Relaxation rate of a birth–death process with self-repressed production

A count n = 0, 1, 2, … rises by one at rate b(n) = 8n²/(n² + 1) + 40/(n + 5) (cooperative self-activation + self-repressed production) and falls by one at rate d(n) = 4n (decay). Bound the generator's gap Δ, with no cut-off on n.

Bounds are rounded outwards (lower ones down, upper ones up), and the constant B in Hardy's inequality is rounded up. Percentages come from the printed bounds.

For any observable f, the differences f(n+1) − f(n) decay under a tridiagonal matrix whose row n is −d(n), a(n) = b(n) + d(n+1), −b(n+1). Constants drop out, so its lowest level is Δ. A positive trial vector with successive ratios v(n) gives Chen's Barta-type bound Δ ≥ inf κ(n), κ = a(n) − d(n)/v(n−1) − b(n+1)v(n).
With v = 1, κ = (4n⁶ + 52n⁵ + 260n⁴ + 444n³ + 392n² − 160n + 80)/[(n + 6)(n + 5)(n² + 1)(n² + 2n + 2)], and runs 4/3, 2.55, 137/35, 4.23, 4.28, 4.27, …. Its least value is at n = 0, so Δ ≥ 4/3.

From π(n+1)/π(n) = b(n)/d(n+1), the equilibrium π runs 0.0793, 0.1587, 0.2116, 0.2136, 0.1629, 0.0975, 0.0475, 0.0194, 0.0068, 0.0021, …, with median 3. Hardy's inequality gives Δ ≥ 1/(4B), where B is the largest product of a tail's probability and the resistance Σ1/(πb) between it and the median. From the unrounded π, the largest on each side are 0.238 × 0.981 for n ≤ 1 and 0.174 × 0.897 for n ≥ 5. So Δ ≥ 1/(4 × 0.234) ≥ 1.06.

To force κ ≥ x, take p(n) = b(n+1)v(n) from the pivots p(n) = a(n) − x − b(n)d(n)/p(n−1). Long values of b, d and a are shown to five digits, but used unrounded:
n | b | d | a | p at x = 3.59, rounded down | at 3.6, up
0 | 8 | 0 | 12 | 8.41 | 8.4
1 | 32/3 | 4 | 56/3 | 10.003 | 9.9874
2 | 424/35 | 8 | 844/35 | 10.835 | 10.811
3 | 12.2 | 12 | 28.2 | 11.098 | 11.059
4 | 1832/153 | 16 | 4892/153 | 11.121 | 11.051
5 | 152/13 | 20 | 464/13 | 11.074 | 10.932
6 | 4648/407 | 24 | 39.420 | 11.079 | 10.749
7 | 838/75 | 28 | 3238/75 | 11.344 | 10.468
8 | 712/65 | 32 | 3052/65 | – | 9.8687
9 | 3088/287 | 36 | 50.760 | – | 7.9098
10 | 3208/303 | 40 | 54.587 | – | −2.5535
As p(7) ≥ b(8), continue with v = 1. Then κ(8 + j) − 3.59 ≥ (41j⁶ + 2501j⁵ + 66935j⁴ + 971415j³ + 7895274j² + 33690594j + 58617260)/[100(j + 14)(j + 13)(j² + 16j + 65)(j² + 18j + 82)] ≥ 0, so Δ ≥ 3.59. The pivot −2.5535 shows that a finite block has a level at or below 3.6, so Δ ≤ 3.6.

The same two tests, with x optimized:
pivots kept | tail v | Δ ≥ | Δ ≤ | width over the best upper bound | seconds
2 | 1 | 2.19 | 8.01 | 162% | 0.4
4 | 1 | 3.36 | 5.01 | 46% | 0.4
6 | 1 | 3.566 | 3.98 | 12% | 0.3
8 | 1 | 3.5946 | 3.665 | 2.0% | 0.3
10 | 1 | 3.59730 | 3.6044 | 0.20% | 0.4
12 | 1 | 3.59747 | 3.59792 | 0.013% | 0.3
14 | 1 | 3.59747 | 3.59750 | <0.001% | 0.3

So 3.59747 ≤ Δ ≤ 3.59750, a width of under 0.001% of the upper bound. Hardy reaches 29% of that bound, and v = 1 reaches 37%. The test function n has ⟨b⟩/Var n ≈ 11.4/3.11, about 1.02 times that bound (uncertified).